C–H stretches of the cyclopropyl radical with 2 quanta

In the cyclopropyl radical (SMILES [CH]1CC1), take 2 C–H bonds that share their C atom, namely those of one CH₂ group, and no other motion. With Δrᵢ a bond's extension and Morse parameters a = (1.96, 1.95) Å⁻¹, let xᵢ = aᵢΔrᵢ ∈ ℝ, pᵢ = −i∂/∂xᵢ and yᵢ = 1 − exp(−xᵢ). Masses, angles and B3LYP/def2-SVP force constants, rounded, give in cm⁻¹

H = 69.7p₁² + 68.9p₂² − 4.24p₁p₂ + 35100y₁² + 35500y₂² + 460y₁y₂.

With eigenvalues E₀ ≤ E₁ ≤ … counted by multiplicity, enclose the cluster E₃ to E₅, in which the bonds share 2 quanta. All claims are about this model, not about experiment.

Bounds, including derived ones and the highest Ritz value, are rounded outwards (lower ones down, upper ones up), and the fraction paid for each cross term is rounded up. Percentages come from the printed numbers.

Uncoupled, the Morse levels are 3128.239(v + ½) − 69.7(v + ½)² for bond 1 and 3127.907(v + ½) − 68.9(v + ½)² for bond 2. In products of those states the cluster's diagonal energies are 8932.8 for |20⟩; 9074.4 for |11⟩; 8937.0 for |02⟩. Moving one quantum gives elements such as ⟨20|H|11⟩ = −47.9 and ⟨11|H|02⟩ = −48.0; for harmonic bonds 1 and 2 with a single quantum it would be −2.12·22.57 + 230/22.57 = −37.7, where 22.57 is the geometric mean of √(35100/69.7) and √(35500/68.9). The eigenvalues of this block are the usual local-mode estimate, and are not bounds.

To count levels, pay for each cross term out of its two squares (2|ab| ≤ a² + b²). That leaves 0.969 of the pᵢ² terms and 0.993 of the yᵢ² terms, so H is at least a sum of Morse oscillators with levels 3068.573(v + ½) − 67.5393(v + ½)² for bond 1 and 3068.247(v + ½) − 66.7641(v + ½)² for bond 2. It gives E₃ ≥ 8766.7, which is 138 too low. But it has just 6 states with at most 2 quanta, and the lowest of the others, |30⟩, proves E₆ ≥ 11430.

That is 2328 above the highest Ritz value in those 6 products, 9102.15, so Temple's inequality, with that Ritz vector's variance, gives E₅ ≥ 9097.30. For the other levels it would divide by spacings inside the cluster. Lehmann's method needs only the outer gap: if (H − λ)(H − 11430) is negative on a j-dimensional space, then E_(6−j) > λ. The table gives the distance between Lehmann's and Ritz's bounds before rounding, for three levels and for the widest in the cluster, which is also given relative to the cluster's spread of 196.

quanta in the basis | functions | E₀ | E₃ | E₅ | widest | widest/spread | time
≤ 2 | 6 | 0.034 | 3.8 | 4.8 | 4.8 | 2.4% | 20 ms
≤ 4 | 15 | 0.00024 | 0.71 | 0.41 | 0.71 | 0.36% | 30 ms
≤ 6 | 28 | 4.3×10⁻⁶ | 0.011 | 0.0068 | 0.011 | 0.0056% | 30 ms
≤ 8 | 45 | 2.1×10⁻⁷ | 0.00026 | 0.00021 | 0.00027 | 0.00014% | 30 ms

The best enclosures are 3093.12450 ≤ E₀ ≤ 3093.12451 and the following. The last column is the Ritz state's weight on products with all quanta in one bond, uncertified.

level | enclosure | block's eigenvalue | which is | weight
E₃ | [8904.36927, 8904.36954] | 8905.91 | too high | 0.86
E₄ | [8935.01771, 8935.01798] | 8936.57 | too high | 1.00
E₅ | [9100.18710, 9100.18732] | 9101.72 | too high | 0.14

The same calculation encloses the lower clusters. The lowest 2 levels of a cluster span [70.376, 70.377] with 1 quantum and [30.648, 30.649] with 2. So for these C–H bonds the span provably shrinks from 1 to 2 quanta.

Gaps and ratios use the printed bounds unless stated. Intermediate decimals and uncertified values are each rounded from full precision.